Three electrons on a sphere around a monopole

Three electrons move on a continuous sphere of radius R = 5 bohr, pierced evenly by one flux quantum (all Landau levels, no Zeeman term). In units of R and ħ²/mR², and with kinetic momenta π, H = Σ½πᵢ² + ΣV over three pairs, with V = 5/r along the chord r. E is the lowest level with S = 1/2, L = 1/2.

Bounds are rounded outwards (lower ones down, upper ones up). Gaps come from the printed numbers.

Shells l = 1/2, 3/2, 5/2, 7/2, … have energies 0.25, 1.75, 4.25, 7.75, … This symmetry first occurs in the configuration (1/2)³, and has 1, 1, 2, 1, 2, 2, 2, … multiplets at kinetic energies 0.75, 2.25, 3.75, 5.25, 6.25, 7.75, 8.75, … So r ≤ 2 gives E ≥ 0.75 + 3 × 2.5 = 8.25.

In Legendre polynomials 1/r = ΣPₖ and r = 4/3 − (4/5)P₁ − (4/21)P₂ − … By exchange symmetry and angular momentum J, that state and the first of some other symmetries have these numbers of pairs.
pair | J | ⟨1/r⟩ = ⟨P₀⟩ + ⟨P₁⟩ + … | ⟨r⟩ | S = 1/2, L = 1/2 | S = 3/2, L = 3/2 | S = 1/2, L = 5/2
(1/2)², antisymmetric | 0 | 1 − 1/3 = 2/3 | 8/5 | 3/2 | 1 | 0
(1/2)², symmetric | 1 | 1 + 1/9 = 10/9 | 56/45 | 3/2 | 0 | 1
(1/2)(3/2), antisymmetric | 1 | 1 + 0 − 1/5 = 4/5 | 48/35 | 0 | 3/4 | 0
(1/2)(3/2), antisymmetric | 2 | 1 − 4/15 − 1/25 = 52/75 | 272/175 | 0 | 5/4 | 3/2
(1/2)(3/2), symmetric | 2 | 1 + 2/5 + 1/25 = 36/25 | 176/175 | 0 | 0 | 1/2
For S = 1/2, L = 1/2, first order is 0.75 + 5 × (1.0000 + 1.6667), so E ≤ 14.084. Bazley's V ≥ Π(ΠV⁻¹Π)⁻¹Π, with Π projecting on this configuration, puts 1/⟨r⟩ for ⟨1/r⟩, giving 0.75 + 5 × (0.9375 + 1.2054) ≈ 11.465, but the untouched levels start at 2.25, so only that much is proved.

Projecting V + c on all products under a kinetic cut leaves the others above cut − 3c. For example 1/(V + 7.5) ≈ 0.0855 − 0.0227P₁ − 0.0134P₂ − 0.00888P₃ − … Against Rayleigh–Ritz there, relative to the Coulomb shift 10.8:
cut | multiplets | c | lower | upper | gap | time
3.75 | 2 | 0 | 3.750 | 12.959 | 85% | 10 ms
7.75 | 7 | 0 | 7.750 | 11.646 | 36% | 50 ms
12.75 | 16 | 0.4 | 11.507 | 11.528 | 0.19% | 0.11 s
20.75 | 33 | 3 | 11.5120 | 11.5220 | 0.093% | 0.36 s
34.25 | 69 | 7.5 | 11.5141 | 11.5201 | 0.056% | 6.6 s (with set-up for all rows)
At the last cut c = 0 would give 11.5125. Altogether 11.5141 ≤ E ≤ 11.5201. In the trial state's main configurations, the projected (and trial) state has weight 0.710 (0.705) in (1/2)³, 0.128 (0.129) in (1/2)²(3/2), 0.124 (0.126) in (1/2)(3/2)², 0.019 (0.019) in (1/2)(3/2)(5/2) and 0.008 (0.009) in (3/2)³, and its pairs average P₁ ≈ −0.311 (−0.311), P₂ ≈ −0.053 (−0.054) and P₃ ≈ 0.028 (0.028).

The same method encloses those other symmetries' lowest levels.
symmetry | first in | first order | lowest level | against E
S = 3/2, L = 3/2 | (1/2)²(3/2) | 2.25 + 5 × (0.6667 + 0.6000 + 0.8667) ≈ 12.917 | [12.4002, 12.4021] | 0.8801 to 0.8880 above
S = 1/2, L = 5/2 | (1/2)²(3/2) | 2.25 + 5 × (1.1111 + 1.0400 + 0.7200) ≈ 16.606 | [13.2930, 13.3013] | 1.7729 to 1.7872 above